Free energy of the Ising model with couplings of both signs on the stacked checkerboard lattice with two types of bond

The infinite stacked checkerboard lattice has sites A and B in each cell (x,y,z). With a bare letter meaning cell 0, the bonds of type 1 are the translates of A–A(0,0,1), A–B, A–B(1,0,0), A–B(0,−1,0), A–B(1,−1,0) and B–B(0,0,1); those of type 2 are the translates of A–A(1,0,0) and B–B(0,1,0). Each site has a spin + or −, and δᵢⱼ is 1 for equal spins and 0 otherwise. The Boltzmann weight has a factor (10/11)^δᵢⱼ for each bond of type 1 and 2^δᵢⱼ for each bond of type 2. Up to a shift of the energy's zero, that is H = −ΣJσᵢσⱼ with βJ₁ = −0.048 and βJ₂ = 0.347. Z sums these weights on a box of N sites with free boundaries. Bound p = lim (ln Z)/N, which is −βf per site.

Bounds are rounded outwards (lower ones down, upper ones up). Gaps and percentages come from the printed numbers.

The best product state found is uniform. By Gibbs–Bogoliubov, p is at least any state's entropy plus its mean log weight, here ln 2 + (3/2) ln(10/11) + (1/2) ln 2, so p ≥ 0.8967.

Order the sites by z, then y, then x, then letter, and write the weight as a product of one factor W per site, which depends on that site and on a few earlier ones, its shield. Summing over the last site turns its W into a number R(shield), and so on backwards, so each site multiplies Z by between min R and max R. Moving a positive factor from some sites in one W to their translates in another leaves p unchanged, and can make R more even. Each site is numbered 0, and its shield 1, 2, … is the first k of its list.
A: A(−1,0,0), B(1,−1,0), B(0,−1,0), A(0,0,−1), B(2,−1,0), A(1,0,−1), B(3,−1,0), A(2,0,−1), B(1,0,−1), B(0,0,−1), B(4,−1,0), A(3,0,−1), B(1,1,−1), B(2,0,−1)
B: A, A(−1,0,0), B(0,−1,0), B(0,0,−1), B(0,1,−1), B(−1,0,0), B(0,2,−1), A(0,1,−1), A(−1,1,−1), B(1,−1,0), B(−2,0,0), B(0,3,−1), A(0,2,−1), A(−1,2,−1)
Shield states are listed up to reversing all spins.

With nothing moved, only the sites that interact with site 0 matter.
A: W = (10/11)^(δ₀₂ + δ₀₃ + δ₀₄) · 2^δ₀₁, so R(++++) = 1.503 + 1 = 2.503, R(+++−) = R(++−+) = R(+−++) = 1.653 + 0.909 = 2.562, R(++−−) = R(+−+−) = R(+−−+) = 1.8182 + 0.8264 ≈ 2.645, R(+−−−) = 2.000 + 0.751 = 2.751.
B: W = (10/11)^(δ₀₁ + δ₀₂ + δ₀₄) · 2^δ₀₃, so R(++++) = 1.503 + 1 = 2.503, R(+++−) = R(+−++) = R(+−−−) = 1.653 + 0.909 = 2.562, R(++−+) = 0.751 + 2.000 = 2.751, R(++−−) = R(+−+−) = R(+−−+) = 0.8264 + 1.8182 ≈ 2.645.
Hence, rounding outwards, 2.502 × 2.502 ≤ e^(2p) ≤ 2.752 × 2.752, and 0.917 ≤ p ≤ 1.013.

At k = 4, move factors from 1,3 of A to 0,2 of A; 1,3 of B to 0,3 of A and 2,3 of B to 0,2 of A.
A: W = (10/11)^(δ₀₂ + δ₀₃ + δ₀₄) · 2^δ₀₁ · (30/31)^(δ₀₂ − δ₁₃) · (27/28)^(δ₀₂ + δ₀₃), so R(++++) = 2.431, R(+++−) = 2.476, R(++−+) = 1.542 + 0.877 = 2.419, R(++−−) = 2.494, R(+−++) = 2.524, R(+−+−) = 2.609, R(+−−+) = 2.562, R(+−−−) = 2.000 + 0.676 = 2.676.
B: W = (10/11)^(δ₀₁ + δ₀₂ + δ₀₄) · 2^δ₀₃ · (28/27)^(δ₁₃ + δ₂₃), so R(++++) = 1.616 + 1.075 = 2.691, R(+++−) = 1.7776 + 0.9777 ≈ 2.755, R(++−+) = 0.751 + 2.000 = 2.751, R(++−−) = 0.8264 + 1.8182 ≈ 2.645, R(+−++) = R(+−−−) = 1.714 + 0.943 = 2.657, R(+−+−) = R(+−−+) = 1.886 + 0.857 = 2.743.
Hence, rounding outwards, 2.419 × 2.644 ≤ e^(2p) ≤ 2.677 × 2.756, and 0.927 ≤ p ≤ 1.000.

At k = 5, move factors from 1,2 of A to 0,5 of A; 1,3 of A to 0,2 of A; 1,3 of B to 0,3 of A; 2,3 of B to 0,2 of A and 3,4 of B to 0,5 of B.
A: W = (10/11)^(δ₀₂ + δ₀₃ + δ₀₄) · 2^δ₀₁ · (17/18)^(δ₀₅ − δ₁₂) · (22/23)^(δ₀₂ − δ₁₃) · (28/29)^(δ₀₂ + δ₀₃), so R(+++++) = 2.508, R(++++−) = 2.529, R(+++−+) = 2.547, R(+++−−) = 2.582, R(++−++) = 2.456, R(++−+−) = 2.494, R(++−−+) = 2.524, R(++−−−) = 2.576, R(+−+++) = 1.5757 + 0.8777 ≈ 2.453, R(+−++−) = 2.497, R(+−+−+) = 2.531, R(+−+−−) = 2.589, R(+−−++) = 2.454, R(+−−+−) = 2.514, R(+−−−+) = 2.559, R(+−−−−) = 2.000 + 0.633 = 2.633.
B: W = (10/11)^(δ₀₁ + δ₀₂ + δ₀₄) · 2^δ₀₃ · (29/28)^(−δ₀₅ + δ₁₃ + δ₂₃ + δ₃₄), so R(+++++) = 2.723, R(++++−) = 1.669 + 1.073 = 2.742, R(+++−+) = R(+−+++) = R(+−−−−) = 2.687, R(+++−−) = R(+−++−) = R(+−−−+) = 2.715, R(++−++) = 2.725, R(++−+−) = 2.682, R(++−−+) = R(+−+−−) = R(+−−++) = 2.710, R(++−−−) = R(+−+−+) = R(+−−+−) = 0.856 + 1.818 = 2.674.
Hence, rounding outwards, 2.453 × 2.674 ≤ e^(2p) ≤ 2.633 × 2.743, and 0.940 ≤ p ≤ 0.989.

At k = 6, move factors from 1,2 of A to 0,5 of A; 1,3 of A to 0,2 of A; 1,4 of A to 0,6 of A; 1,3 of B to 0,3 of A; 2,3 of B to 0,2 of A and 3,4 of B to 0,5 of B.
A: W = (10/11)^(δ₀₂ + δ₀₃ + δ₀₄) · 2^δ₀₁ · (17/18)^(δ₀₅ − δ₁₂) · (23/24)^(δ₀₂ − δ₁₃) · (32/33)^(δ₀₆ − δ₁₄) · (29/30)^(δ₀₂ + δ₀₃). The 32 sums run from R(+−+−++) = 1.680 + 0.799 = 2.479 to R(+−−−−−) = 2.000 + 0.616 = 2.616.
B: W = (10/11)^(δ₀₁ + δ₀₂ + δ₀₄) · 2^δ₀₃ · (30/29)^(−δ₀₅ + δ₁₃ + δ₂₃ + δ₃₄). The 32 sums run from R(++−−−+) = 0.855 + 1.818 = 2.673 to R(++++−+) = 1.6635 + 1.0702 ≈ 2.734.
Hence, rounding outwards, 2.478 × 2.673 ≤ e^(2p) ≤ 2.617 × 2.734, and 0.945 ≤ p ≤ 0.984.

Next, arbitrary moved factors are optimized for each side separately, the lower one by a local search. The upper bound is then the Markov entropy decomposition, which replaces the entropy per site by that of a site given its shield. Gaps are relative to Δ = p − 0.8968, the gain over uniformly random states, which is 0.0649 at the midpoint of the best bounds.
k | shield states | p ≥ | p ≤ | gap/Δ | time
4 | 16 | 0.933 | 0.995 | 96% | 0.09 s
5 | 32 | 0.945 | 0.982 | 57% | 0.1 s
6 | 64 | 0.951 | 0.977 | 40% | 0.1 s
7 | 128 | 0.954 | 0.972 | 28% | 0.1 s
8 | 256 | 0.955 | 0.971 | 25% | 0.2 s
10 | 1,024 | 0.9569 | 0.9668 | 15% | 0.5 s
12 | 4,096 | 0.9581 | 0.9655 | 11% | 2 s
14 | 16,384 | 0.9587 | 0.9647 | 9.2% | 17 s

Adding B(2,−1,0) for A and B(0,1,−1) for B at k = 5 divides the gap by 1.7, while adding A(2,0,−1) for A and A(0,1,−1) for B at k = 8 removes 11% of it. The Bethe approximation, 0.9591, is not excluded by the bounds. At k = 8, the upper bound is 1.013 with nothing moved, no better with one-site factors and 0.971 with pairs, as with all factors.

The local distribution that attains the k = 14 upper bound has, uncertified, ⟨δᵢⱼ⟩ = 0.435 on type 1 and ⟨δᵢⱼ⟩ = 0.681 on type 2, against 0.500 and 0.500 in the product state. With the weight 2^(δᵢⱼ) changed to w^(δᵢⱼ), w = 5/3 gives p ≤ 0.8448 and w = 12/5 gives p ≤ 1.0930. As p is convex in ln w, with slope ⟨δᵢⱼ⟩ on type 2, chords to p ≥ 0.9587 prove 0.62 ≤ ⟨δᵢⱼ⟩ ≤ 0.74, averaged over bonds of type 2.